N-representability conditions along a potential curve: starting from the π electrons of the molecule CC(=O)C=N with its C4–N bond stretched to 1.40 Å

We compare three geometries.
A. The molecule C₃H₅NO (SMILES CC(=O)C=N, with its heavy atoms numbered from the left), with its C4–N bond stretched from 1.25 to 1.40 Å. Bond lengths in Å: C2–O 1.21.
B. The molecule C₃H₅NO, with its C4–N bond stretched from 1.25 to 1.90 Å. Bond lengths in Å: C2–O 1.21.
C. The molecule C₃H₅NO, with its C4–N bond stretched from 1.25 to 2.20 Å. Bond lengths in Å: C2–O 1.21.

We keep 4 electrons in 4 localized RHF/6-31G orbitals, and freeze the other 34. Filled in the mean field: 1 = π(C2–O), 2 = π(C4–N). Empty: 3 = π*(C4–N), 4 = π*(C2–O).

H = Σ h_pq E_pq + ½ Σ (pq|rs)(E_pq E_rs − δ_qr E_ps), where E_pq = a_p†a_q + b_p†b_q, and a and b annihilate up and down electrons. Our bounds are for this finite model, defined by these rounded integrals, with h_pq = h_qp, (pq|rs) = (qp|rs) = (rs|pq) and all others zero. Repulsion integrals under 15 were replaced by their mean field. All energies are in millihartree. H leaves out the nuclear repulsion and the frozen electrons' energy, which change with the geometry, so only the gaps can be compared between geometries. Each integral is given at A/B/C.
h11 = −1543/−1506/−1516, h22 = −1329/−1178/−1139, h33 = −1078/−1065/−1033, h44 = −1140/−1089/−1084, h12 = −48/−40/−91, h13 = 7/12/37, h14 = 42/50/39, h23 = −25/−1/−69, h24 = −24/−34/−53, h34 = −90/−77/−58
(11|11) = 571/558/562, (11|22) = 217/201/217, (11|33) = 220/225/208, (11|44) = 517/519/501, (22|22) = 456/432/377, (22|33) = 480/418/405, (22|44) = 243/217/250, (33|33) = 526/480/460, (33|44) = 248/250/231, (44|44) = 556/549/537
(13|13) = 0/0/17, (14|14) = 157/161/149, (23|23) = 159/158/176, (24|24) = 0/18/28, (34|34) = 0/0/17
(11|12) = 0/0/20, (11|13) = −37/−44/−58, (11|14) = −96/−88/−99, (11|23) = 25/34/34, (11|24) = 39/51/55, (11|34) = 0/0/23, (22|13) = 24/27/25, (22|14) = 27/19/30, (22|23) = −26/−67/0, (22|24) = −35/−41/−34, (22|34) = 0/0/−18, (33|12) = 0/0/−22, (33|13) = 28/30/36, (33|14) = 28/30/20, (33|23) = −22/29/−43, (33|24) = −39/−32/−46, (44|12) = 20/0/38, (44|13) = −29/−38/−43, (44|23) = 41/41/60, (44|24) = 45/53/64, (44|34) = 0/−20/0
(12|14) = 18/26/23, (12|23) = 19/23/30, (13|14) = 0/0/24, (13|23) = 0/0/−27, (14|34) = −18/−23/−24, (23|24) = 0/23/0, (23|34) = −27/−32/−43

We want one set of conditions that bounds the energy E of the lowest singlet well at all three geometries. Which are needed where? The variational 2-RDM (two-electron reduced density matrix) lower bound, or bootstrap, is a semidefinite program. Its unknowns are the one- and two-body moments (expectation values), and it minimizes ⟨H⟩ under conditions that the true state meets. The moments that it finds, the minimizer, need not be those of any state. They can be taken real, and averaged over spin rotations. We start with the sum rules ⟨N⟩ = 4, ⟨E_pq N⟩ = 4⟨E_pq⟩ and ⟨S²⟩ = 0, and with ⟨O†O⟩ ≥ 0 for every O that removes two electrons (the P condition), adds two (Q) or moves one (G). At each step we try further conditions, going on to larger ones, up to a limit, if none gains much. We shortlist them by their results, and from that list keep the cheapest that lowers the largest gap at least two thirds as much as the best.

For orbital 1, say, α1 = a1†a1, β1 = b1†b1, α1′ = 1 − α1, n1 = E11, m1 = 2 − n1, and z1 projects on zero occupation. Numbers are computed in floating point unless they are called proved. Proved bounds are rounded outwards. Unproved energies and gains can be off by 1 in their last digit, as we round them so that they add up. Working uses the printed numbers, an expectation value given without working uses the unrounded moments, and a 0 may be a small number rounded.

The upper bounds come from trial states. Their main configurations are given as the number of electrons in each orbital, with their weights rounded down.
At A, the lowest singlet eigenvector is at −3919.999, with 2200 89.8%, 2020 6.4%, 0202 2.9%, 0022 0.19%, 2011 0.16%, 1201 0.16%.
At B, the lowest singlet eigenvector is at −3679.877, with 2200 77.4%, 2020 15.2%, 0202 2.8%, 2110 1.9%, 2011 1.2%, 0022 0.45%.
At C, the lowest singlet eigenvector is at −3651.495, with 2200 65.7%, 2020 25.8%, 1120 2.8%, 0202 2.1%, 2110 0.76%, 0022 0.66%.

Step 1. P, Q and G leave gaps of 0.473, 1.011 and 2.148.

We look at A. We show a few of the moments, rounded, in units of 10⁻⁴. We mostly pick ones that differ a lot from the trial state's, or that a test below depends on.
moment | meaning | trial state | minimizer
m1m2 | holes in π(C2–O) times holes in π(C4–N) | 93 | 495
m1n3 | holes in π(C2–O) times electrons in π*(C4–N) | 109 | 518
m2n4 | holes in π(C4–N) times electrons in π*(C2–O) | 129 | 542
n3n4 | electrons in π*(C4–N) times electrons in π*(C2–O) | 108 | 510
E31 | an electron from π(C2–O) to π*(C4–N) | −54 | −64
E42 | an electron from π(C4–N) to π*(C2–O) | −363 | −365
E42n3 | an electron from π(C4–N) to π*(C2–O), times electrons in π*(C4–N) | 23 | 54
Against the trial state, the minimizer changes the terms of H that move no electrons by +1.57. Among the others, it saves most on moving an electron from π(C4–N) to π*(C2–O) (−0.83), then an electron from π(C2–O) to π*(C4–N) (−0.58), then a pair from π(C2–O) to π*(C2–O) (−0.48).
With K = n3 + n4 electrons excited, ⟨K(K − 1)⟩/⟨K⟩ would be 1 for double excitations alone. It is 1.07 in the trial state and 1.45 in the minimizer, whose excitations come in larger bunches.

To find the numbered tests, we scan thousands of simple inequalities at the minimizer, and pick a few that it breaks, favouring short ones with a large estimated gain.

Erdahl's T2 condition is ⟨O†O + OO†⟩ ≥ 0 for any sum O of products of a creator followed by two annihilators. The three-body terms cancel.
(1) This tests the amplitude for moving an electron from π(C4–N) to π*(C2–O) with the T2 operators u = b2†a2a3, v = b4†a2a3 and w = b3†a2a4, writing (u,v) for ⟨u†v + vu†⟩.
(u,u) = ⟨α2β2′α3 + α2′β2α3′⟩ = ⟨α2′ − α2′β2′ − α2′α3 + β2′α3⟩ = 695 − 684 − 679 + 677 = 9
(v,v) = ⟨α2α3β4′ + α2′α3′β4⟩ = ⟨α3 − α2′α3 + α2′β4 − α3β4⟩ = 687 − 679 + 132 − 132 = 8
(w,w) = ⟨α2β3′α4 + α2′β3α4′⟩ = ⟨α4 + α2′β3 − α2′α4 − β3α4⟩ = 349 + 677 − 139 − 132 = 755
(u,v) = ⟨b4†b2α2′ − b4†b2α3⟩ = −3 − 17 = −20
(u,w) = ⟨−a3†b3†b2a4⟩ = −66
(v,w) = ⟨−a4†b4†b3a3⟩ = 14
For O = 12u + 9v + w, (O,O) = 144(9) + 81(8) + 755 + 216(−20) + 24(−66) + 18(14) = −2953, which is impossible. The trial state gives 649. Mixing in 2953/3602 ≈ 82% of the trial state would repair it, so alone it can close at most that much of the gap.

We look at B.
moment | meaning | trial state | minimizer
z2 | π(C4–N) empty | 1707 | 1728
m1m2 | holes in π(C2–O) times holes in π(C4–N) | 252 | 121
m1n3 | holes in π(C2–O) times electrons in π*(C4–N) | 299 | 149
E42² | a pair from π(C4–N) to π*(C2–O) | −401 | −972
E21E31 | electrons from π(C2–O) to π(C4–N) and from π(C2–O) to π*(C4–N) | 37 | 64
Against the trial state, the minimizer changes the terms of H that move no electrons by +2.08. Among the others, it saves most on moving a pair from π(C4–N) to π*(C2–O) (−1.03), then a pair from π(C2–O) to π*(C2–O) (−0.58), then an electron from π(C4–N) to π*(C4–N) (−0.55).

(2) This tests the amplitude for moving an electron from π(C4–N) to π*(C4–N) with the T2 operators u = b2†a1a2, v = b1†a2a3 and w = b3†a1a2.
(u,u) = ⟨α1α2β2′ + α1′α2′β2⟩ = ⟨β2′ + α1′α2′ − α1′β2′ − α2′β2′⟩ = 102
(v,v) = ⟨β1′α2α3 + β1α2′α3′⟩ = ⟨α2′ − β1′α2′ + β1′α3 − α2′α3⟩ = 68
(w,w) = ⟨α1α2β3′ + α1′α2′β3⟩ = ⟨1 − α1′ − α2′ − β3 + α1′α2′ + α1′β3 + α2′β3⟩ = 7686
(u,v) = ⟨a3†b2†b1a1⟩ = 32
(u,w) = ⟨−b3†b2 + b3†b2α1′ + b3†b2α2′⟩ = −900
(v,w) = ⟨a3†b3†b1a1⟩ = −57
For O = 9u − 3v + w, (O,O) = 81(102) + 9(68) + 7686 − 54(32) + 18(−900) − 6(−57) = −1026, which is impossible. The trial state gives 159.

We look at C.
moment | meaning | trial state | minimizer
z1 | π(C2–O) empty | 340 | 390
m2n4 | holes in π(C4–N) times electrons in π*(C2–O) | 437 | 257
n3n4 | electrons in π*(C4–N) times electrons in π*(C2–O) | 406 | 234
E41² | a pair from π(C2–O) to π*(C2–O) | −3230 | −3373
E12E42 | electrons from π(C4–N) to π(C2–O) and from π(C4–N) to π*(C2–O) | 44 | 101
Against the trial state, the minimizer changes the terms of H that move no electrons by +4.90. Among the others, it saves most on moving a pair from π(C2–O) to π*(C2–O) (−2.13), then a pair from π(C4–N) to π*(C2–O) (−1.50), then an electron from π(C2–O) to π(C4–N) (−1.03).

(3) This tests the amplitude for moving two electrons from π(C4–N) to π(C2–O) and π*(C2–O) with the T2 operators u = b1†a1a2, v = b2†a1a4 and w = b4†a2a4.
(u,u) = ⟨α1β1′α2 + α1′β1α2′⟩ = ⟨β1′ − α1′β1′ + α1′α2′ − β1′α2′⟩ = 564 − 390 + 43 − 189 = 28
(v,v) = ⟨α1β2′α4 + α1′β2α4′⟩ = ⟨α1′ − α1′β2′ − α1′α4 + β2′α4⟩ = 564 − 189 − 375 + 49 = 49
(w,w) = ⟨α2α4β4′ + α2′α4′β4⟩ = ⟨α4 − α2′α4 + α2′β4 − α4β4⟩ = 411 − 79 + 49 − 332 = 49
(u,v) = ⟨−a4†b1†b2a2⟩ = −50
(u,w) = ⟨a1†b4†b1a4⟩ = 18
(v,w) = ⟨−a1†b4†b2a2⟩ = −50
For O = 2u + 2v + w, (O,O) = 4(28) + 4(49) + 49 + 8(−50) + 4(18) + 4(−50) = −171, which is impossible. The trial state gives 144. So alone it can close at most 171/315 ≈ 54% of the gap.

T1 is like T2, but for products of three annihilators. Braces limit O to some orbitals. Three sets in braces give the orbitals for each of O's three factors. Doublet or quartet limits O to that spin.
A condition's cost is its number of Lagrange multipliers: one for an equation or inequality, and r(r + 1)/2 for each spin block with r rows, which makes 424 for P, Q and G. Its gain is the rise in the bound when we add it and solve again.
To search for good orbitals for a type of condition, we estimate the gains of many choices at one geometry, solve with up to three of the most promising, and list the best at that geometry. Other candidates may just take the orbitals of a numbered test. In all we solve with 20 conditions, and list 10.
condition | cost | gain at A | gain at B | gain at C | largest gap
(1) alone | 1 | 0.124 | 0.000 | 0.000 | 2.148
(2) alone | 1 | 0.000 | 0.124 | 0.000 | 2.148
(3) alone | 1 | 0.000 | 0.000 | 0.046 | 2.102
quartet T2 on {1,2} | 3 | 0.000 | 0.000 | 0.000 | 2.148
doublet T1 on {1}{2}{1,2,4} | 10 | 0.000 | 0.021 | 0.000 | 2.148
(2) for every choice of orbitals | 24 | 0.000 | 0.124 | 0.000 | 2.148
T1 on {1,2,4} | 37 | 0.175 | 0.269 | 0.323 | 1.825
quartet T2 on {2,3,4} | 45 | 0.173 | 0.101 | 0.583 | 1.565
quartet T2 on {1,2,3,4}†{2,4}{3,4} | 78 | 0.321 | 0.496 | 1.087 | 1.061
T1 on {1}{2,3,4}{1,2,3,4} | 84 | 0.321 | 0.496 | 1.087 | 1.061
We keep quartet T2 on {1,2,3,4}†{2,4}{3,4}, and the gaps become 0.152, 0.515 and 1.061.

Step 2. The largest gap is at C.
moment | meaning | trial state | minimizer
m2n4 | holes in π(C4–N) times electrons in π*(C2–O) | 437 | 277
n3n4 | electrons in π*(C4–N) times electrons in π*(C2–O) | 406 | 257
E21 | an electron from π(C2–O) to π(C4–N) | 1381 | 1425
E41² | a pair from π(C2–O) to π*(C2–O) | −3230 | −3301
E21n3 | an electron from π(C2–O) to π(C4–N), times electrons in π*(C4–N) | 2643 | 2745

(4) This tests the amplitude for moving an electron from π(C2–O) to π(C4–N) with the T2 operators u = b4†a2a3, v = b4†a1a3 and w = b1†a3a4.
(u,u) = ⟨α2α3β4′ + α2′α3′β4⟩ = ⟨α3 − α2′α3 + α2′β4 − α3β4⟩ = 160
(v,v) = ⟨α1α3β4′ + α1′α3′β4⟩ = ⟨α3 − α1′α3 + α1′β4 − α3β4⟩ = 3080
(w,w) = ⟨β1′α3α4 + β1α3′α4′⟩ = ⟨1 − β1′ − α3 − α4 + β1′α3 + β1′α4 + α3α4⟩ = 6602
(u,v) = ⟨a2†a1α3 − a2†a1β4⟩ = 690
(u,w) = ⟨a4†b4†b1a2⟩ = −94
(v,w) = ⟨a4†b4†b1a1⟩ = −1651
For O = 20u − 5v − w, (O,O) = 400(160) + 25(3080) + 6602 − 200(690) − 40(−94) + 10(−1651) = −3148, which is impossible. The trial state gives 1478. So alone it can close at most 3148/4626 ≈ 68% of the gap.

We solve with 8 conditions, and list 4.
condition | cost | gain at A | gain at B | gain at C | largest gap
(4) alone | 1 | 0.000 | 0.000 | 0.067 | 0.994
(4) with any coefficients | 6 | 0.000 | 0.000 | 0.068 | 0.993
quartet T2 on {1,2,3} | 45 | 0.043 | 0.112 | 0.146 | 0.915
doublet T1 on {1,2}{1,4}{1,3,4} | 91 | 0.028 | 0.255 | 0.367 | 0.694
We keep doublet T1 on {1,2}{1,4}{1,3,4}, and the gaps become 0.124, 0.260 and 0.694.

Step 3. The largest gap is at C.
moment | meaning | trial state | minimizer
m1m2 | holes in π(C2–O) times holes in π(C4–N) | 638 | 502
m2n4 | holes in π(C4–N) times electrons in π*(C2–O) | 437 | 292
n3n4 | electrons in π*(C4–N) times electrons in π*(C2–O) | 406 | 266
E21 | an electron from π(C2–O) to π(C4–N) | 1381 | 1411
E41² | a pair from π(C2–O) to π*(C2–O) | −3230 | −3278

T2′ extends T2 by letting each of its two squares add its own single annihilators, on any of the same orbitals, to O.
We solve with 5 conditions, and list 2.
condition | cost | gain at A | gain at B | gain at C | largest gap
doublet T1 on {4}{1,2,3}{1,2,3,4} | 78 | 0.044 | 0.066 | 0.299 | 0.395
T2′ on {1,2} | 81 | 0.000 | 0.000 | 0.000 | 0.694
We keep doublet T1 on {4}{1,2,3}{1,2,3,4}, and the gaps become 0.080, 0.194 and 0.395.

Step 4. The largest gap is at C.
moment | meaning | trial state | minimizer
m1m2 | holes in π(C2–O) times holes in π(C4–N) | 638 | 481
m2n4 | holes in π(C4–N) times electrons in π*(C2–O) | 437 | 273
n3n4 | electrons in π*(C4–N) times electrons in π*(C2–O) | 406 | 240
E21 | an electron from π(C2–O) to π(C4–N) | 1381 | 1387
E41² | a pair from π(C2–O) to π*(C2–O) | −3230 | −3272

We can ask that a few orbitals have a positive reduced density matrix, with only the electron numbers and spins that the other orbitals can complete. Its higher moments are new unknowns, shared with any other condition on those orbitals.
We solve with 11 conditions, and list 5.
condition | cost | gain at A | gain at B | gain at C | largest gap
quartet T2 on {1,2,3} | 45 | 0.000 | 0.000 | 0.000 | 0.395
density matrix of {1,3,4} | 78 | 0.024 | 0.064 | 0.261 | 0.134
T2′ on {1,2} | 81 | 0.000 | 0.000 | 0.000 | 0.395
T2 on {2,3}†{1,2}{3,4} | 172 | 0.000 | 0.007 | 0.008 | 0.387
all of T1 | 220 | 0.039 | 0.128 | 0.235 | 0.160
We keep the density matrix of {1,3,4}, and the gaps become 0.056, 0.130 and 0.134.

The non-parallelity error, the largest gap less the smallest, has gone from 1.675 to 0.078. For comparison, P, Q and G would leave 0.041, 0.066 and 0.160 with all of T1 at a cost of 220, or 0.000, 0.000 and 0.000 with all of T2′ at a cost of 2928.

For the conditions that we kept, the Lagrange multipliers write H as a constant plus terms with nonnegative expectation values (a sum-of-squares certificate, too long to print). Rounding them and the trial states, checking in exact arithmetic and rounding the result outwards proves −3920.055 ≤ E(A) ≤ −3919.999, −3680.008 ≤ E(B) ≤ −3679.877 and −3651.630 ≤ E(C) ≤ −3651.494.
Evaluating the certificate in the trial state shows where the remaining gap at C is, rounded so as to add up: 0.026 in P, 0.046 in Q, 0.013 in G, 0.012 in quartet T2 on {1,2,3,4}†{2,4}{3,4}, 0.008 in doublet T1 on {1,2}{1,4}{1,3,4}, 0.013 in doublet T1 on {4}{1,2,3}{1,2,3,4} and 0.016 in the density matrix of {1,3,4}.